Sharing out the kinetic energy in H₁₂¹¹⁺ as a hexagon with spokes

Nuclei 1–6 (charge 1) are at height z = 0, 0.5 from the z axis, at azimuths 0°, 60°, …, 300°; nuclei 7–12 (charge 1) are at height z = 0, 1 from the z axis, at azimuths 0°, 60°, …, 300°. They are held fixed. An electron in ℝ³, at distances r₁, …, r₁₂ from them, has H = −½Δ − 1/r₁ − … − 1/r₁₂ in atomic units. How well do fragments of fewer than 12 nuclei bound its ground energy E from below?

Bounds are rounded outwards (lower ones down, upper ones up). Gaps, and the percentages of them closed, come from the printed bounds.

The point group D₆h makes the sites within {1–6} and {7–12} equivalent. The distances are
site | to 1–6 | to 7–12
1 | 0.5 (×2), 0.866 (×2), 1 | 0.5, 0.866 (×2), 1.32 (×2), 1.5
7 | 0.5, 0.866 (×2), 1.32 (×2), 1.5 | 1 (×2), 1.73 (×2), 2

If H is an average of Hamiltonians with charges on fewer sites, E is at least the average of their ground energies, since H's ground state is a trial state for each of these fragments. If each fragment's weight is shared among its images under D₆h, it's enough to match the total charges 6 on {1–6} and 6 on {7–12}. Single atoms do best with charge 12 each and the weights 1/2 and 1/2, which gives E ≥ −72. For more sites, a search with linear programs picks weights, and charges in steps of 0.5. Beyond pairs it skips some sets of sites, favouring the most spread out. Pairs are certified in spheroidal coordinates, larger fragments by Birman–Schwinger.

With nearest-neighbour pairs:
−½Δ − 6/r₁ − 6/r₇ (sites 0.5 apart) ≥ −32.80, weight 1
Its images average to H, so E ≥ −32.80.

With all pairs:
−½Δ − 6/r₁ − 6/r₁₀ (sites 1.5 apart) ≥ −22.05, weight 1
Its images average to H, so E ≥ −22.05.

With triples:
−½Δ − 4/r₁ − 4/r₃ − 4.5/r₁₁ (sites 0.866, 1.32, 1.32 apart) ≥ −17.26, weight 12/23
−½Δ − 3.5/r₁ − 3.5/r₉ − 3.5/r₁₁ (sites 1.32, 1.32, 1.73 apart) ≥ −11.83, weight 4/23
−½Δ − 4/r₁ − 4/r₉ − 4/r₁₁ ≥ −14.37, weight 7/23
The charges add up: (12/23)(8) + (4/23)(3.5) + (7/23)(4) = 6 on {1–6}; (12/23)(4.5) + (4/23)(7) + (7/23)(8) = 6 on {7–12}. So E ≥ −(12/23)(17.26) − (4/23)(11.83) − (7/23)(14.37) ≥ −15.44.

With quadruples:
−½Δ − 3/r₁ − 3/r₄ − 3/r₈ − 3/r₁₁ (sites 1, 0.866, 1.32, 1.32, 0.866, 2 apart) ≥ −14.33, weight 1
Its images average to H, so E ≥ −14.33.

All 12 nuclei together, with 18 Sturmian shells each, give −13.4610 ≤ E ≤ −13.4590 in 3.2 s. Gaps are measured from −13.4590.
fragments | site sets tried | lower | gap/(−E) | previous gap closed | added time
atoms | 2 | −72 | 435% | – | –
nearest-neighbour pairs | 2 | −32.80 | 144% | 67% | 0.1 s
all pairs | 10 | −22.05 | 64% | 56% | 0.8 s
triples | 8 | −15.44 | 15% | 77% | 15 s
quadruples | 9 | −14.33 | 6.5% | 56% | 10 s

By weight, the chosen pairs are 1.50 apart, against 1.09 over all 66 pairs. Searching again without one pair and its equivalents takes −22.05 to −22.64 for {1,10}. The pair bound lets each fragment choose its own state, with these uncertified moments:
state | ⟨−½Δ⟩ | ⟨1/r⟩ at 1–6 | ⟨1/r⟩ at 7–12
{1,10}, charges 6, 6 | 17.8 | 3.32 | 3.32
all 12 | 3.0 | 1.71 | 1.03
On average they pay 17.8 of kinetic energy for 39.9 of attraction, where the real state pays 3.0 for 16.5.